The anatomy of a DQG certificate for AsH⁺, (5e, 5o)

The bond length is set to 1.54 Å. H is the Coulomb Hamiltonian of 5 electrons in the 5 natural orbitals of a ²B₁ CASSCF/cc-pVDZ solution, with 14 inner orbitals (7 a₁, 1 a₂, 3 b₁, 3 b₂) kept full. This finite model is defined by its integrals in double precision, and its lower bounds say nothing about the continuum.

Orbitals (C2v labels; main atomic weights):
1 (a₁): σ; As 4s 49%, H 1s 34%
2 (a₁): σ on As; As 4s 44%, As 4p 42%
3 (b₁), 4 (b₂): As 4pπ
5 (a₁): σ*; H 1s 50%, As 4p 40%

The determinant Φ with occupations |22100⟩ and unpaired spins up lies at −2234.3902 hartree. E is H's lowest doublet eigenvalue, in millihartree (mEh) from there, and −E will be called the correlation energy. Which spin and symmetry blocks of the D, Q and G conditions carry the lower bound, and which squares hold its slack?

Energy bounds are rounded outwards (lower ones down, upper ones up). The gaps and percentages that follow come from the printed numbers, except the channels' shares in Φ and Ψ, which are rounded to add up to 100%.

⟨H⟩ is linear in the one- and two-electron density matrices (the moments), so its minimum under conditions that every state obeys is a lower bound, here certified in interval arithmetic. The minimizing moments are called the optimum. With annihilators a, occupations n = a†a and their total N, ⟨B†B⟩ ≥ 0 for any linear combination B of monomials aa (D), a†a† (Q) or a†a (G). For aaa (T1) or a†aa (T2), the three-electron terms cancel in ⟨B†B + BB†⟩ ≥ 0. T2′ is ⟨B†B + CC†⟩ ≥ 0, where C is of type a†aa and B adds single annihilators to it. The moments are averaged over the doublet (Φ's and Ψ's below, too), and obey the sum rules ⟨S²⟩ = 3/4 and ⟨X(N − 5)⟩ = 0 for X = 1 or a†a. So the 5 electrons form 4 singlet and 6 triplet pairs, as do the 5 holes. The singlet operators are P(p,q) = (a_p↑a_q↓ + a_q↑a_p↓)/√2, P(p,p) = a_p↑a_p↓ and C(p,q) = (a†_p↑a_q↑ + a†_p↓a_q↓)/√2, and the triplets are represented by R(p,q) = a_p↑a_q↑ and M(p,q) = a†_p↑a_q↓. Each condition thus splits into a singlet and a triplet channel, which are matrices with a row for each operator.

Full CI (18 ²B₁ functions) gives a state Ψ with the leading weights |22100⟩ 0.960, |20120⟩ 0.018, |20102⟩ 0.0055, |11102⟩ 0.0051, |02102⟩ 0.0044, |11120⟩ 0.0041 and occupations 1.978, 1.943, 1.000, 0.046, 0.033. Ψ proves E ≤ −36.5951 and is numerically exact, so a lower bound's gap to that is its own slack. DQG gives E ≥ −44.51 in 0.02 s, a gap of 7.9149 mEh, or 22% of the correlation energy.

The multipliers found write H − L = Σ w B†B, with L the bound and w ≥ 0 in mEh, up to the sum rules and the spin average. So in Φ the squares add up to −L = 44.51 mEh. These are the largest, with the leading terms of each normalized B (all such details are uncertified).
block | terms of B that annihilate Φ | its other terms | w | ⟨B†B⟩ in Φ | product
Q singlet A₁ | 0.69 P†(2,2) + 0.57 P†(1,2) + 0.34 P†(1,1) + … | 0.16 P†(4,4) + 0.05 P†(5,5) | 530 | 0.028 | 14.8
D singlet A₁ | 0.94 P(5,5) − 0.29 P(1,5) + … | 0.09 P(2,2) + 0.07 P(1,1) − 0.06 P(1,2) | 514 | 0.016 | 8.22
G triplet A₁ | 0.84 M(1,5) − 0.37 M(5,5) − 0.24 M(2,5) + … | −0.08 M(3,3) − 0.07 M(5,1) + 0.06 M(5,2) | 674 | 0.012 | 8.09
G singlet B₂ | 0.77 C(2,4) + 0.61 C(1,4) + … | 0.15 C(4,2) + 0.07 C(4,1) | 148 | 0.026 | 3.85
That is 79% of the sum.

In Ψ they add up to the gap, and the bound would be exact if every B annihilated Ψ. These are the largest there.
block | terms of B that annihilate Φ | its other terms | w | ⟨B†B⟩ in Ψ | product
G singlet B₁ | 0.65 C(1,3) + 0.56 C(2,3) + 0.48 C(3,5) | 0.16 C(5,3) + 0.08 C(3,1) + 0.06 C(3,2) | 132 | 0.017 | 2.24
G triplet A₁ | 0.84 M(1,5) − 0.37 M(5,5) − 0.24 M(2,5) + … | −0.08 M(3,3) − 0.07 M(5,1) + 0.06 M(5,2) | 674 | 0.0016 | 1.08
Q singlet B₁ | 0.75 P†(1,3) + 0.63 P†(2,3) | 0.19 P†(3,5) | 59.2 | 0.018 | 1.07
G singlet A₁ | 0.53 C(1,2) − 0.43 C(2,5) − 0.39 C(5,5) + … | −0.29 C(1,1) + 0.19 C(2,2) + 0.19 C(3,3) − 0.05 C(5,2) + … | 439 | 0.0014 | 0.615
That is 63% of the sum.

Each channel's share of those two sums, over all its squares before rounding, and the bound without it:
channel | rows | in Φ | in Ψ | E ≥ without it | factor on the gap
D singlet | 15 | 22% | 10% | −47.38 | ×1.36
D triplet | 10 | < 1% | < 1% | −44.51 | ×1.00
Q singlet | 15 | 37% | 19% | −56.8 | ×2.55
Q triplet | 10 | < 1% | 1% | −44.52 | ×1.00
G singlet | 25 | 20% | 42% | −50.20 | ×1.72
G triplet | 25 | 21% | 28% | −52.45 | ×2.00

Without the Q singlet, the optimum violates Q, for example on orbitals 2 [σ on As] and 3 [As 4pπ]. Take B₁ = a†₂↑a†₂↓ and B₂ = a†₃↑a†₃↓.
rounded mean of | Ψ | optimum
B₁†B₁ = (1−n₂↑)(1−n₂↓) = 1 − n₂↑ − n₂↓ + n₂↑n₂↓ | 0.024 | 0.031
B₂†B₂ = (1−n₃↑)(1−n₃↓) = 1 − n₃↑ − n₃↓ + n₃↑n₃↓ | 0.000 | 0.009
B₁†B₂ = a₂↓a₂↑a†₃↑a†₃↓ = a†₃↑a†₃↓a₂↓a₂↑ | 0.000 | −0.107
In the last column the cross term's size exceeds the Cauchy–Schwarz limit √(0.031×0.009) = 0.017. For B = B₁ + B₂, ⟨B†B⟩ = 0.031 + 0.009 − 2×0.107 = −0.174, against 0.024 in Ψ.

Without the G triplet, the optimum violates G, for example on orbital 5 [σ*]. For B = a†₅↑a₅↓, B†B = (1−n₅↑)n₅↓ = n₅↓ − n₅↑n₅↓ has the mean 0.001 in Ψ, but −0.011 in that optimum.

Without the G singlet, the optimum violates G, for example on orbitals 1 [σ], 2 [σ on As], 3 [As 4pπ] and 5 [σ*]. Take B₁ = a†₅↓a₃↓, B₂ = a†₂↑a₃↑ and B₃ = a†₁↑a₃↑.
rounded mean of | Ψ | optimum
B₁†B₁ = n₃↓(1−n₅↓) = n₃↓ − n₃↓n₅↓ | 0.492 | 0.487
B₂†B₂ = (1−n₂↑)n₃↑ = n₃↑ − n₂↑n₃↑ | 0.014 | 0.021
B₃†B₃ = (1−n₁↑)n₃↑ = n₃↑ − n₁↑n₃↑ | 0.006 | 0.010
B₁†B₂ = a†₃↓a₅↓a†₂↑a₃↑ = a†₂↑a†₃↓a₅↓a₃↑ | 0.000 | −0.038
B₁†B₃ = a†₃↓a₅↓a†₁↑a₃↑ = a†₁↑a†₃↓a₅↓a₃↑ | −0.022 | −0.072
B₂†B₃ = −n₃↑a†₁↑a₂↑ | 0.000 | −0.011
For B = B₁ + 2B₂ + 4B₃, the last column gives ⟨B†B⟩ = 0.487 + 4×0.021 + 16×0.010 − 4×0.038 − 8×0.072 − 16×0.011 = −0.173, against 0.468 in Ψ.

Without the D singlet, the optimum violates D, for example on orbitals 3, 4 [As 4pπ]. Take B₁ = a₄↓a₄↑ and B₂ = a₃↓a₃↑.
rounded mean of | Ψ | optimum
B₁†B₁ = n₄↑n₄↓ | 0.023 | 0.021
B₂†B₂ = n₃↑n₃↓ | 0.000 | 0.001
B₁†B₂ = a†₄↑a†₄↓a₃↓a₃↑ | 0.000 | −0.089
In the last column the cross term's size exceeds the Cauchy–Schwarz limit √(0.021×0.001) = 0.005. For B = B₁ + B₂, ⟨B†B⟩ = 0.021 + 0.001 − 2×0.089 = −0.156, against 0.023 in Ψ.

Dropping a single symmetry block of G gives these lower bounds, and factors on the gap.
symmetry | rows | singlet | triplet
A₁ | 11 | −47.07 (×1.32) | −52.24 (×1.98)
A₂ | 2 | −44.51 (×1.00) | −44.51 (×1.00)
B₁ | 6 | −45.44 (×1.12) | −44.51 (×1.00)
B₂ | 6 | −44.63 (×1.02) | −44.51 (×1.00)

Adding three-index channels to DQG, one at a time:
added | rows | E ≥ | gap closed | seconds
T1 doublet | 40 | −38.91 | 71% | 0.04
T1 quartet | 10 | −43.66 | 11% | 0.03
T2′ doublet | 130 | −36.6811 | 99% | 0.08
T2′ quartet | 50 | −39.75 | 60% | 0.04
all four | 230 | −36.6566 | 99.2% | 0.1